Effective mass along ∇x from the ground state's density, in a simple cubic lattice with space group P23

In the infinite continuum, H = −∇² + (∇²√ρ)/√ρ has ground state √ρ, where

ρ = 1 + 0.15 C₁ − 0.6 C₂ − 0.15 C₃
C₁ = cos x + cos y + cos z
C₂ = sin x sin y sin z
C₃ = cos(2x + z) + cos(2x − z) + cyclic

For small k along ∇x the lowest band is φ|k|². Bound φ = m/m*, which is also a mean-field condensate's superfluid fraction at this density. “+ cyclic” adds the two images, under x → y → z → x, of all the terms before it in its sum.

Bounds and percentage ranges are rounded outwards (lower limits down, upper ones up). Percentages come from the printed numbers.

For periodic u, the state √ρ exp(iκ(x + u)) has energy κ²J, where J = ⟨ρ|∇(x + u)|²⟩ is a mean over the cell. The best u is exact to order κ², so φ = min J. Subdividing the cell proves 0.11 ≤ ρ ≤ 1.89, so φ ≥ 0.11. By Cauchy–Schwarz, any conserved current also gives a lower bound. A uniform one gives φ ≥ 1/⟨1/ρ⟩ ≥ 0.80, and straight streamlines (Leggett) the mean of each line's harmonic mean, φ ≥ 0.87. At fixed x, ρ averages to 1 + 0.15 cos x, so the best u(x) gives the harmonic mean of that, φ ≤ 0.989.

Any u has a residual r = ∇·ρ∇(x + u), and correcting it would lower J by exactly ⟨r (−∇·ρ∇)⁻¹ r⟩. Replacing ρ there by its extremes puts the minimum between J − R/0.11 and J − R/1.89, where R = ⟨r (−∇²)⁻¹ r⟩. These 29 waves are needed, with −∇²f = tf:

wave | t | mean square
f₁ = sin x | 1 | 1/2
f₂ = cos x sin y sin z | 3 | 1/8
f₃ = sin 2x cos z | 5 | 1/4
f₄ = sin x cos 2y | 5 | 1/4
f₅ = sin x cos y | 2 | 1/4
f₆ = sin x cos z | 2 | 1/4
f₇ = sin y sin z | 2 | 1/4
f₈ = sin 2x | 4 | 1/2
f₉ = cos 2x sin y sin z | 6 | 1/8
f₁₀ = sin 2x cos y cos z | 6 | 1/8
f₁₁ = cos x sin 2y sin z | 6 | 1/8
f₁₂ = sin x cos 2y cos z | 6 | 1/8
f₁₃ = cos x sin y sin 2z | 6 | 1/8
f₁₄ = sin x cos y cos 2z | 6 | 1/8
f₁₅ = sin 2x cos 2y | 8 | 1/4
f₁₆ = sin 2x cos 2z | 8 | 1/4
f₁₇ = sin 3x cos z | 10 | 1/4
f₁₈ = sin x cos 3y | 10 | 1/4
f₁₉ = sin 3y sin z | 10 | 1/4
f₂₀ = sin 2x cos 2y cos 2z | 12 | 1/8
f₂₁ = sin 3x cos 2y cos z | 14 | 1/8
f₂₂ = cos 3x sin y sin 2z | 14 | 1/8
f₂₃ = cos 2x sin 3y sin z | 14 | 1/8
f₂₄ = sin 2x cos y cos 3z | 14 | 1/8
f₂₅ = sin x cos 3y cos 2z | 14 | 1/8
f₂₆ = cos x sin 2y sin 3z | 14 | 1/8
f₂₇ = sin 4x | 16 | 1/2
f₂₈ = sin 4x cos 2z | 20 | 1/4
f₂₉ = sin 2x cos 4y | 20 | 1/4

∇x·∇C₁ = −f₁, ∇x·∇C₂ = f₂ and ∇x·∇C₃ = −4 f₃ − 2 f₄. So u = 0 has r = −0.15 f₁ − 0.6 f₂ + 0.6 f₃ + 0.3 f₄ and R = 0.15²×(1/2)/1 + 0.6²×(1/8)/3 + 0.6²×(1/4)/5 + 0.3²×(1/4)/5 ≈ 0.04875, giving 0.556 ≤ φ ≤ 0.975, which gains nothing from below. Next vary u in f₁, f₂, f₃ and f₄.

−∇·(C₁∇f₁) = f₅ + f₆ + f₈
−∇·(C₂∇f₁) = −f₉
−∇·(C₃∇f₁) = f₆ + 2 f₁₄ + 2 f₁₅ + 3 f₁₇
−∇·(C₁∇f₂) = f₇ + 2 f₉ + 2 f₁₁ + 2 f₁₃
−∇·(C₂∇f₂) = (1/4) f₈ − (1/2) f₁₅ − (1/2) f₁₆ + (3/4) f₂₀
−∇·(C₃∇f₂) = −f₉ − f₁₁ + f₁₃ + 2 f₁₉ + 3 f₂₂ + 3 f₂₃ + 3 f₂₆
−∇·(C₁∇f₃) = (3/2) f₆ + 2 f₈ + 5 f₁₀ + 3 f₁₆ + (7/2) f₁₇
−∇·(C₂∇f₃) = f₁₃ − 2 f₂₂
−∇·(C₃∇f₃) = 3 f₁₀ + 3 f₁₂ + 7 f₂₁ + 7 f₂₄ + 4 f₂₇ + 5 f₂₈
−∇·(C₁∇f₄) = (3/2) f₅ + 5 f₁₂ + 3 f₁₅ + (7/2) f₁₈
−∇·(C₂∇f₄) = −(1/2) f₇ + f₉ + (3/2) f₁₉ − 2 f₂₃
−∇·(C₃∇f₄) = f₈ − 3 f₁₂ + 3 f₁₄ + 7 f₂₁ + 7 f₂₅ + 5 f₂₉

With coefficients c₁, c₂, c₃ and c₄, J = 1 + 0.15 c₁ + 0.15 c₂ − 0.3 c₃ − 0.15 c₄ + 0.5 c₁² + 0.375 c₂² + 1.25 c₃² + 1.25 c₄². Near its minimum, u = −0.15 f₁ − 0.2 f₂ + 0.12 f₃ + 0.06 f₄ has J ≈ 0.9513 and
r = 0.009 f₅ − 0.027 f₆ + 0.012 f₇ − 0.0345 f₈ + 0.216 f₉ − 0.036 f₁₀ + 0.09 f₁₁ − 0.018 f₁₂ + 0.102 f₁₃ − 0.018 f₁₄ − 0.012 f₁₅ + 0.006 f₁₆ − 0.1305 f₁₇ − 0.0315 f₁₈ − 0.006 f₁₉ − 0.09 f₂₀ + 0.189 f₂₁ − 0.234 f₂₂ − 0.162 f₂₃ + 0.126 f₂₄ + 0.063 f₂₅ − 0.09 f₂₆ + 0.072 f₂₇ + 0.09 f₂₈ + 0.045 f₂₉.
Then R ≈ 0.00379 (its largest parts being 26% from f₉, 13% from f₂₂ and 11% from f₁₇), so 0.916 ≤ φ ≤ 0.950. The best u has the symmetry of ∇x·∇ρ, and all such waves up to a cutoff give:

symmetrized waves in u | J ≤ | φ ≥ | φ ≤ | width/(1 − φ) | time
13 with t ≤ 5 | 0.951 | 0.918 | 0.950 | 60% | 1 ms
29 with t ≤ 9 | 0.950 | 0.928 | 0.949 | 39% | 1 ms
74 with t ≤ 17 | 0.9470 | 0.9427 | 0.9468 | 7.6% | 9 ms
170 with t ≤ 29 | 0.94648 | 0.94565 | 0.94643 | 1.5% | 14 ms
384 with t ≤ 51 | 0.94636 | 0.94623 | 0.94636 | 0.24% | 28 ms

So 1.05668 ≤ m*/m ≤ 1.05683. Second order in ρ − 1 gives 1 − 0.04875, which is provably too high, by 9.1% to 9.4% of 1 − φ.

Changing the modulation gives:

ρ | second order | certified φ
1 + 0.075 C₁ − 0.3 C₂ − 0.075 C₃ | 0.9878 | [0.9875, 0.9876]
1 − 0.6 C₂ − 0.15 C₃ | 0.9625 | [0.9597, 0.9599]
1 + 0.15 C₁ − 0.15 C₃ | 0.9663 | [0.9644, 0.9645]
1 + 0.15 C₁ − 0.6 C₂ | 0.9738 | [0.9724, 0.9725]